Bottom of the lowest band, from local energies, in a hexagonal lattice with space group P3̄m1

A particle in the infinite continuum has H = −∇² + V, where

V = 0.2 C₁ − 0.2 C₂
C₁ = cos x + cos y + cos(x − y)
C₂ = cos(x − z) + cos(y + z) + cos(x − y + z)

The coordinates are the phases bᵢ·r of the cell's reciprocal basis, so ∇² = ∂x² + ∂x∂y + ∂y² + 0.5∂z², with energies in units of ħ²b₁²/2m. Reciprocal vectors G = (h, j, l) have integer entries, and |G|² = h² + hj + j² + 0.5l². Bound the least energy E₀, which is measured from V's mean.

Bounds are rounded outwards (lower ones down, upper ones up). Percentages come from the printed numbers.

Term by term V ≥ −(0.2×3 + 0.2×3) = −1.2, and subdividing the cell proves V ≥ v = −0.901. To improve on E₀ ≥ −0.901, write H = (∇ + ∇S)†·(∇ + ∇S) + ε, with S real and periodic. Here ε = V + ∇²S − |∇S|² is the local energy of exp(−S). The first term is nonnegative and annihilates exp(−S), so min ε ≤ E₀ ≤ max ε (Barta).

Build S from C₁ and C₂. Each symmetrized wave C below has −∇²C = tC, so its coefficient in ∇Cᵢ·∇Cⱼ is that in CᵢCⱼ times (tᵢ + tⱼ − t)/2.

wave | t | size at most
C₁ | 1 | 3
C₂ | 1.5 | 3
C₃ = cos z | 0.5 | 1
C₄ = cos(x + z) + cos(y − z) + cos(x − y − z) | 1.5 | 3
C₅ = cos(2x − y) + cos(x − 2y) + cos(x + y) | 3 | 3
C₆ = cos(x + 2z) + cos(y − 2z) + cos(x − y − 2z) | 3 | 3
C₇ = [cos(2x − y) + cos(x − 2y) + cos(x + y)] cos z | 3.5 | 3
C₈ = cos 2x + cos 2y + cos(2x − 2y) | 4 | 3
C₉ = cos(2x − z) + cos(2y + z) + cos(2x − 2y + z) | 4.5 | 3
C₁₀ = cos(2x − 2z) + cos(2y + 2z) + cos(2x − 2y + 2z) | 6 | 3

C₁² = 3/2 + C₁ + C₅ + (1/2) C₈, so |∇C₁|² = 3/2 + (1/2) C₁ − (1/2) C₅ − (1/2) C₈
C₁C₂ = (3/2) C₃ + C₄ + C₇ + (1/2) C₉, so ∇C₁·∇C₂ = (3/2) C₃ + (1/2) C₄ − (1/2) C₇ − (1/2) C₉
C₂² = 3/2 + C₅ + C₆ + (1/2) C₁₀, so |∇C₂|² = 9/4 − (3/4) C₁₀

For S = s₁C₁ + s₂C₂, ε has mean −1.5 s₁² − 2.25 s₂², and its terms include C₁ times 0.2 − s₁ − 0.5 s₁² and C₂ times −0.2 − 1.5 s₂.

The coefficients 0.2 and −2/15 would make ∇²S cancel V. Tuned for a term-by-term estimate, S = 0.18 C₁ − 0.13 C₂ gives
ε = −0.086625 + 0.0038 C₁ − 0.005 C₂ + 0.0702 C₃ + 0.0234 C₄ + 0.0162 C₅ − 0.0234 C₇ + 0.0162 C₈ − 0.0234 C₉ + 0.012675 C₁₀.
The waves add up to at most 0.44243 in size, so E₀ ≥ −0.5291.

Tuned for the true minimum, S = 0.11 C₁ − 0.13 C₂ gives
ε = −0.056175 + 0.08395 C₁ − 0.005 C₂ + 0.0429 C₃ + 0.0143 C₄ + 0.00605 C₅ − 0.0143 C₇ + 0.00605 C₈ − 0.0143 C₉ + 0.012675 C₁₀.
At (π, π/2, π), ε ≈ −0.1864, and subdivision proves −0.2118 ≤ ε ≤ 0.286 everywhere.

Since min ε is concave in S, it can be maximized numerically, and then proved by subdivision. The listed waves join S in order of their terms' sizes in the last ε above. The shortfall is measured from the upper end of −0.095830 ≤ E₀ ≤ −0.095829, which Ritz's method and a Schur complement give in 770 fully symmetric functions (the ground state is positive, so it has that symmetry).

waves in S | rounded coefficients of C₁, C₂ | E₀ ≥ | relative shortfall | time
C₁ and C₂ | 0.11, −0.13 | −0.2084 | 117% | 57 ms
+ C₃, C₄ | 0.15, −0.12 | −0.1756 | 83% | 0.1 s
+ C₇, C₉, C₁₀ | 0.17, −0.13 | −0.1242 | 30% | 0.6 s
+ C₅, C₆, C₈ | 0.18, −0.13 | −0.1164 | 21% | 2.3 s
+ 10 more from the previous row's ε | 0.19, −0.13 | −0.1006 | 5.0% | 0.9 s
+ 20 more from the previous row's ε | 0.19, −0.13 | −0.09650 | 0.70% | 1.6 s

Add one wave to C₁ and C₂ and optimize again, for six of the eight others. C₅ with a rounded coefficient of −0.0038 gives E₀ ≥ −0.2054 (removing 2.7% of the shortfall), C₉ with −0.0027 gives −0.2025 (5.2%) and C₁₀ with 0.0031 gives −0.1732 (31%). C₃, C₄ and C₇ each remove little or nothing.

Second-order perturbation theory gives −0.2²×(3/2)/1 − 0.2²×(3/2)/1.5 ≈ −0.1000, which is provably too low, by about 4.4% of |E₀|.